Consistent marginals for the spin-(½, 1) Heisenberg sawtooth chain with rhombic anisotropy

Each cell n ∈ ℤ has spins aₙ and bₙ of lengths ½ and 1 (ħ = 1), and

H = Σₙ [aₙ·bₙ + bₙ·aₙ₊₁ + 0.75 aₙ·aₙ₊₁ − 0.1 [(bˣₙ)² − (bʸₙ)²]].

Bound the ground-state energy per cell, e, by requiring a cluster's density matrix to look translation invariant.

Gaps and percentages come from the printed, rounded numbers, unless stated otherwise.

On the consecutive sites a₁, b₁, a₂, b₂, a₃, b₃ (written a₁…b₃), sharing each term equally among its copies gives

K = (1/3) (a₁·b₁ + a₂·b₂ + a₃·b₃) + (1/2) (b₁·a₂ + b₂·a₃) + (3/8) (a₁·a₂ + a₂·a₃) − (1/30) [(bˣ₁)² − (bʸ₁)² + (bˣ₂)² − (bʸ₂)² + (bˣ₃)² − (bʸ₃)²],

whose translates add up to H. The sectors of K begin at −1.45294 for even parity of the number of steps down from all spins up and −1.45294 for odd. So e ≥ −1.4530 (bounds are verified and rounded outwards). Averaged over translations, the true state has the same reduced density matrix (marginal) on a₁…b₂ and a₂…b₃, and minimizing ⟨K⟩ under that condition raises the bound to −1.3572. To see what matters, each row below requires one more operator to have the same mean on all its copies in the cluster. Each was picked for its gain and simplicity, from up to 13 tried at that step.

operator | copies' means in the previous optimal density matrix | e ≥ | part of the full gain so far | lost if only this row is dropped (from unrounded values)
aₙ·bₙ | −1.00, −0.40, −0.65 | −1.3763 | 80% | 40%
(bˣₙ)² − (bʸₙ)² | 0.33, 0.25, 0.52 | −1.3689 | 88% | 7%
bₙ·aₙ₊₁ | −0.718, −0.747 | −1.3666 | 90% | 5%
aˣₙbᶻₙaᶻₙ₊₁bˣₙ₊₁ | 0.073, 0.033 | −1.3643 | 93% | 4%
aᶻₙ(bˣₙ)²bᶻₙ₊₁ | −0.078, −0.033 | −1.3632 | 94% | 2%
aʸₙbᶻₙaᶻₙ₊₁bʸₙ₊₁ | 0.001, −0.012 | −1.3625 | 94% | 1%
aₙ·aₙ₊₁ | 0.149, 0.164 | −1.3617 | 95% | 0.8%

The multipliers of these conditions add terms that cancel between translates. Rounded, they give the certificate

K′ = 0.15 a₁·b₁ + 0.8 a₂·b₂ + 0.05 a₃·b₃ + 0.8 b₁·a₂ + 0.2 b₂·a₃ + 0.3 a₁·a₂ + 0.45 a₂·a₃ − 0.05 [(bˣ₁)² − (bʸ₁)²] − 0.05 [(bˣ₂)² − (bʸ₂)²] + 0.2 aˣ₁bᶻ₁aᶻ₂bˣ₂ − 0.2 aˣ₂bᶻ₂aᶻ₃bˣ₃ − 0.05 aᶻ₁(bˣ₁)²bᶻ₂ + 0.05 aᶻ₂(bˣ₂)²bᶻ₃ + 0.15 aʸ₁bᶻ₁aᶻ₂bʸ₂ − 0.15 aʸ₂bᶻ₂aᶻ₃bʸ₃.

The sectors of K′ begin at −1.36362 for even parity and −1.36362 for odd. So e ≥ −1.3637. The last row's −1.3617 uses the multipliers before rounding, and the full −1.3572 uses all the conditions, in separate certificates.

Matrix-product states of bond dimension χ give e ≤ −1.3494 (χ = 2), −1.3537 (χ = 4) and −1.3539 (χ = 8 to 32). The best product state found has −0.8637, so the correlation energy is about 0.4902. The table's three lower bounds impose no condition, equal means for the terms of H, and equal marginals. The gap from the third to −1.3539 is given relative to the correlation energy.

best cluster tried of each length | states | no condition | terms of H | marginals | gap | time
a₁b₁a₂ | 12 | −1.815 | −1.815 | −1.815 | 94% | 0.03 s
a₁…b₂ | 36 | −1.489 | −1.391 | −1.388 | 7.0% | 0.04 s
a₁…a₃ | 72 | −1.548 | −1.373 | −1.371 | 3.5% | 0.07 s
a₁…b₃ | 216 | −1.4530 | −1.3666 | −1.3572 | 0.67% | 0.4 s
a₁…a₄ | 432 | −1.487 | −1.3624 | −1.3567 | 0.57% | 3 s

Hence −1.3567 ≤ e ≤ −1.3539. The lower bound comes from the marginals on a₁…a₄, by a separate certificate that is not printed. On a₁…a₄, operators outside H close 67% of the gap left at −1.3624.

uncertified mean | optimum on 6 spins | on 7 | trial state
aₙ·bₙ | −0.720 | −0.720 | −0.720
bₙ·aₙ₊₁ | −0.721 | −0.720 | −0.720
aₙ·aₙ₊₁ | 0.152 | 0.152 | 0.151
(bˣₙ)² − (bʸₙ)² | 0.311 | 0.305 | 0.283
aˣₙbᶻₙaᶻₙ₊₁bˣₙ₊₁ | 0.036 | 0.036 | 0.040
aᶻₙ(bˣₙ)²bᶻₙ₊₁ | −0.032 | −0.028 | −0.002
aʸₙbᶻₙaᶻₙ₊₁bʸₙ₊₁ | −0.009 | −0.008 | −0.002

The optimum has entropy 1.59 bits on a₁…b₃ but 1.97 on a₁…b₂, a drop that no translation-invariant state can have. On a₁…a₄ the drop is 0.42 bits.

With coefficient g on O = (bˣₙ)² − (bʸₙ)², equal marginals within a₁…b₃ and freshly optimized trial states with χ ≤ 16 give:

g | e ≥ | e ≤ | product state | gap | ⟨O⟩ at the optimum | in the trial state
−0.05 | −1.3423 | −1.3404 | −0.8378 | 0.38% | 0.285 | 0.258
−0.1 | −1.3572 | −1.3539 | −0.8637 | 0.67% | 0.311 | 0.283
−0.15 | −1.3734 | −1.3687 | −0.8903 | 0.98% | 0.334 | 0.306
−0.2 | −1.3906 | −1.3845 | −0.9175 | 1.3% | 0.355 | 0.328
−0.3 | −1.4281 | −1.4194 | −0.9737 | 2.0% | 0.395 | 0.369